A ladder of bounds on the lowest ¹Σ⁺, ³Σ⁺ and ³Π levels of BLiH⁷⁺ (line, R = 0.5 bohr)

Two electrons move in the continuum around fixed nuclei: Li, B and H lie on a line in that order, with spacing R, where R = 0.5. In atomic units Ĥ = h₁ + h₂ + 1/r₁₂, with h = −∇²/2 − 3/r_Li − 5/r_B − 1/r_H. Energies omit the nuclear repulsion, 5/0.5 + 15/0.5 + 3/1 = 43. The point group is C∞v, of whose rotations about the z axis only multiples of 45° are used to sort the states. In each of the sectors ¹Σ⁺ (totally symmetric), ³Σ⁺ and ³Π (transforming like x), the levels are E₀ ≤ E₁ ≤ …, with each multiplet counted once. Enclose E₀.

Bounds are rounded outwards (lower ones and ρ down, upper ones up). Percentage gaps come from the printed numbers.

The simplest bound unites the centres. With the hydrogen-like g_A = −∇²/2 − 9/r_A, h = (1/3)g_Li + (5/9)g_B + (1/9)g_H, so dropping the repulsion and filling each g's shells gives at least −81 for singlets (1s²) and −50.625 for triplets (1s 2s). The states of h below −2 are counted by the eigenvalues above 1 of its Birman–Schwinger kernel. Expanding that in 1950 Sturmians, with a bound on the rest, shows that eigenvalue number 31 is at most 0.932, so there are only 30: 10×σ + 6×π + 3×δ + φ. Gaussian orbitals |i⟩ approximate those, and 4×σ + 2×π more allow for correlation. Bounds on their residuals prove h ≥ Σ eᵢ|i⟩⟨i| − 2(1 − P), where P projects on all 38. These are the main ones used below, with their radius about the centre of charge, their mean inverse distance from each kind of centre (which shows where they sit) and their e:

orbital | √⟨r²⟩ | ⟨1/r_Li⟩ | ⟨1/r_B⟩ | ⟨1/r_H⟩ | e
1σ | 0.342 | 2.32 | 4.94 | 1.82 | −20.702
2σ | 0.597 | 3.24 | 2.23 | 1.49 | −11.568
1π | 0.761 | 1.47 | 1.71 | 1.24 | −8.128
3σ | 0.963 | 1.11 | 1.76 | 1.68 | −7.450
4σ | 1.2 | 1.28 | 1.10 | 1.30 | −5.096
5σ | 1.4 | 1.11 | 0.98 | 0.78 | −4.644
2π | 1.2 | 1.02 | 1.00 | 0.98 | −4.550
3π | 1.7 | 0.76 | 0.84 | 0.70 | −3.912
4π | 2.1 | 0.59 | 0.58 | 0.60 | −2.580

¹Σ⁺ has 14·15/2 (σ⊗σ) + 8·9/2 (π⊗π) + 3·4/2 (δ⊗δ) + 1·2/2 (φ⊗φ) = 148 configurations. ³Σ⁺ has 14·13/2 (σ⊗σ) + 8·7/2 (π⊗π) + 3·2/2 (δ⊗δ) = 122 configurations. ³Π has 14·8 (σ⊗π) + 8·3 (π⊗δ) + 3·1 (δ⊗φ) = 139 configurations. Without repulsion a configuration has its bare energy, the sum of its e. A state with an electron outside P is only known to lie above −20.702 − 2 = −22.702, a ceiling on every bound from these orbitals. Bazley's projection restores part of the repulsion: by Cauchy–Schwarz, 1/r₁₂ is at least the operator that is (Q r₁₂ Q)⁻¹ on a set Q of configurations and 0 elsewhere, so that replacement lowers every level.

Alone in Q, a configuration is lifted by 1/⟨r₁₂⟩, which is less than its true ⟨1/r₁₂⟩, while the others stay at their bare energies. The lowest few are:

sector | configuration | bare | ⟨r₁₂⟩ | bare + 1/⟨r₁₂⟩ | ⟨1/r₁₂⟩
¹Σ⁺ | (1σ)² | −20.702 − 20.702 = −41.404 | 0.4307 | −39.08 | 3.13
¹Σ⁺ | 1σ 2σ | −20.702 − 11.568 = −32.270 | 0.5758 | −30.53 | 2.36
¹Σ⁺ | 1σ 3σ | −20.702 − 7.450 = −28.152 | 0.9173 | −27.06 | 1.58
¹Σ⁺ | 1σ 4σ | −20.702 − 5.096 = −25.798 | 1.123 | −24.91 | 1.12
³Σ⁺ | 1σ 2σ | −20.702 − 11.568 = −32.270 | 0.7156 | −30.87 | 1.62
³Σ⁺ | 1σ 3σ | −20.702 − 7.450 = −28.152 | 0.9442 | −27.09 | 1.24
³Σ⁺ | 1σ 4σ | −20.702 − 5.096 = −25.798 | 1.127 | −24.91 | 1.06
³Σ⁺ | 1σ 5σ | −20.702 − 4.644 = −25.346 | 1.393 | −24.63 | 0.877
³Π | 1σ 1π | −20.702 − 8.128 = −28.830 | 0.8063 | −27.59 | 1.47
³Π | 1σ 2π | −20.702 − 4.550 = −25.252 | 1.207 | −24.42 | 0.977
³Π | 1σ 3π | −20.702 − 3.912 = −24.614 | 1.640 | −24.00 | 0.771
³Π | 1σ 4π | −20.702 − 2.580 = −23.282 | 1.979 | −22.78 | 0.578

With Q made of all configurations of the lowest orbitals (28 s in all), each sector's first two levels are bounded as follows:

orbitals | size of Q in ¹Σ⁺ | E₀ ≥ | E₁ ≥ | size of Q in ³Σ⁺ | E₀ ≥ | E₁ ≥ | size of Q in ³Π | E₀ ≥ | E₁ ≥
1 | 1 | −39.083 | −32.270 | 0 | −32.270 | −28.152 | 0 | −28.830 | −25.252
2 | 3 | −39.026 | −30.491 | 1 | −30.873 | −28.152 | 0 | −28.830 | −25.252
4 | 4 | −39.010 | −30.490 | 1 | −30.873 | −28.152 | 2 | −27.589 | −25.252
5 | 7 | −38.930 | −30.490 | 3 | −30.844 | −27.089 | 3 | −27.575 | −25.252
7 | 16 | −38.920 | −30.419 | 10 | −30.814 | −27.081 | 5 | −27.574 | −25.252
13 | 22 | −38.914 | −30.413 | 13 | −30.812 | −27.078 | 18 | −27.528 | −24.419
18 | 47 | −38.894 | −30.405 | 34 | −30.805 | −27.046 | 36 | −27.525 | −24.416
30 | 83 | −38.881 | −30.388 | 63 | −30.796 | −27.035 | 81 | −27.511 | −24.386
34 | 113 | −38.851 | −30.235 | 90 | −30.749 | −27.025 | 108 | −27.503 | −24.349
38 | 148 | −38.640 | −30.162 | 122 | −30.704 | −26.967 | 139 | −27.440 | −24.345

For a normalized ψ of K symmetrized correlated Gaussians, λ = ⟨Ĥ⟩ is an upper bound and r = (Ĥ − λ)ψ is the residual. If λ < ρ ≤ E₁, then (Ĥ − E₀)(Ĥ − ρ) ≥ 0, which gives Temple's E₀ ≥ λ − ‖r‖²/(ρ − λ). Even with half its kinetic energy, h is certified to stay above −34. So with T the electrons' kinetic energy and any s > 0, Ĥ + c ≥ (T + s)/2 for c = 68 + s/2. Dividing the product by Ĥ + c discounts the residual's short wavelengths, and gives the weighted bound E₀ ≥ λ − μ(ρ + c)/(ρ − λ) for a certified μ ≥ 2⟨r|(T + s)⁻¹|r⟩. Both norms are rounded up far enough to cover the rounding of λ.

¹Σ⁺ has ρ = −30.17, s = 20 and c = 78:

K | λ | ‖r‖² | μ | Temple's bound | weighted bound | seconds
4 | −38.110 | 214 | 0.530 | −65.1 | −41.303 | 0.1
8 | −38.328 | 149 | 0.170 | −56.6 | −39.325 | 0.3
16 | −38.388 | 71.7 | 0.0388 | −47.12 | −38.614 | 0.7
32 | −38.4029 | 35.8 | 0.00610 | −42.76 | −38.4384 | 1.4
64 | −38.40496 | 13.9 | 0.000766 | −40.10 | −38.40941 | 3.8
128 | −38.405225 | 5.36 | 5.61×10⁻⁵ | −39.057 | −38.405551 | 11
256 | −38.4052427 | 2.65 | 6.38×10⁻⁶ | −38.728 | −38.4052798 | 39

In the last row ρ − λ = 8.2352427, so the weighted bound subtracts 6.38×10⁻⁶·47.83/8.2352427 ≤ 0.0000371.

³Σ⁺ has ρ = −26.967, s = 20 and c = 78:

K | λ | ‖r‖² | μ | Temple's bound | weighted bound | seconds
4 | −30.007 | 222 | 1.09 | −103.1 | −48.306 | 0.1
8 | −30.474 | 145 | 0.362 | −71.9 | −35.742 | 0.3
16 | −30.636 | 87.4 | 0.0823 | −54.5 | −31.781 | 0.7
32 | −30.668 | 39.1 | 0.0142 | −41.3 | −30.864 | 1.5
64 | −30.6737 | 16.2 | 0.00148 | −35.05 | −30.6941 | 3.7
128 | −30.67427 | 6.87 | 0.000141 | −32.53 | −30.67622 | 11
256 | −30.674326 | 3.13 | 1.87×10⁻⁵ | −31.519 | −30.674584 | 39

In the last row ρ − λ = 3.707326, so the weighted bound subtracts 1.87×10⁻⁵·51.033/3.707326 ≤ 0.000258.

³Π has ρ = −24.345, s = 20 and c = 78 (its Gaussians also reach ³Φ, which Bazley's bound puts above −22.702):

K | λ | ‖r‖² | μ | Temple's bound | weighted bound | seconds
4 | −27.092 | 138 | 0.458 | −77.4 | −36.038 | 0.2
8 | −27.333 | 77.6 | 0.115 | −53.4 | −29.399 | 0.4
16 | −27.391 | 42.5 | 0.0293 | −41.4 | −27.908 | 1.2
32 | −27.4027 | 24.0 | 0.00478 | −35.26 | −27.4866 | 2.8
64 | −27.4045 | 9.33 | 0.000826 | −30.46 | −27.4190 | 6.4
128 | −27.40477 | 4.19 | 0.000296 | −28.78 | −27.40997 | 16
256 | −27.40485 | 3.59 | 7.58×10⁻⁵ | −28.58 | −27.40618 | 59

In the last row ρ − λ = 3.05985, so the weighted bound subtracts 7.58×10⁻⁵·53.655/3.05985 ≤ 0.00133.

Here are the lower bounds together. In brackets is each one's gap to the best upper bound, relative to the ionization energy (the ion's ground energy, from a separate trial function, less this level's upper bound: −20.699 + 38.405 = 17.706 for ¹Σ⁺, −20.699 + 30.674 = 9.975 for ³Σ⁺, −20.699 + 27.404 = 6.705 for ³Π).

method | ¹Σ⁺ | ³Σ⁺ | ³Π
united centres | −81 (241%) | −50.625 (200%) | −50.625 (346%)
bare | −41.404 (17%) | −32.270 (16%) | −28.830 (21%)
Bazley, one configuration | −39.083 (3.8%) | −30.873 (2.0%) | −27.590 (2.8%)
Bazley, 38 orbitals | −38.640 (1.3%) | −30.704 (0.30%) | −27.440 (0.52%)
Temple | −38.728 (1.8%) | −31.519 (8.5%) | −28.58 (18%)
weighted | −38.4052798 (0.00021%) | −30.674584 (0.0026%) | −27.40618 (0.020%)
E₀ ∈ | [−38.4052798, −38.4052427] | [−30.674584, −30.674326] | [−27.40618, −27.40485]

³Σ⁺ − ¹Σ⁺ is in [7.7306587, 7.7309538], and the first row whose bound on ³Σ⁺ proves that order is "bare". ³Π − ¹Σ⁺ is in [10.9990627, 11.0004298], and the first row whose bound on ³Π proves that order is "bare". Adding 43 for the centres puts ¹Σ⁺ above 4.594, at least 26.566 above separated ground-state B³⁺ + Li³⁺ + H⁺ (at most −(5 − 5/16)² ≤ −21.972, by a screened 1s² trial function). Adding 43 for the centres puts ³Σ⁺ above 12.325, at least 29.325 above separated ground-state B⁴⁺ + Li²⁺ + H⁺ (−25/2 − 9/2 = −17). The lowest triplet is ³Σ⁺, as the same methods give ³Π ≥ −27.40618, ³Δ ≥ −24.083 and at least −22.702 in every other sector. The last trial functions have these means, which are not bounds (Σ runs over the electrons, and equivalent centres are averaged):

state | kinetic energy | r₁₂ | 1/r₁₂ | Σ1/r_Li | Σ1/r_B | Σ1/r_H
¹Σ⁺ | 23.130 | 0.466 | 2.859 | 4.718 | 9.328 | 3.599
³Σ⁺ | 22.561 | 0.742 | 1.562 | 5.459 | 7.023 | 3.305
³Π | 17.781 | 0.859 | 1.377 | 3.729 | 6.473 | 3.007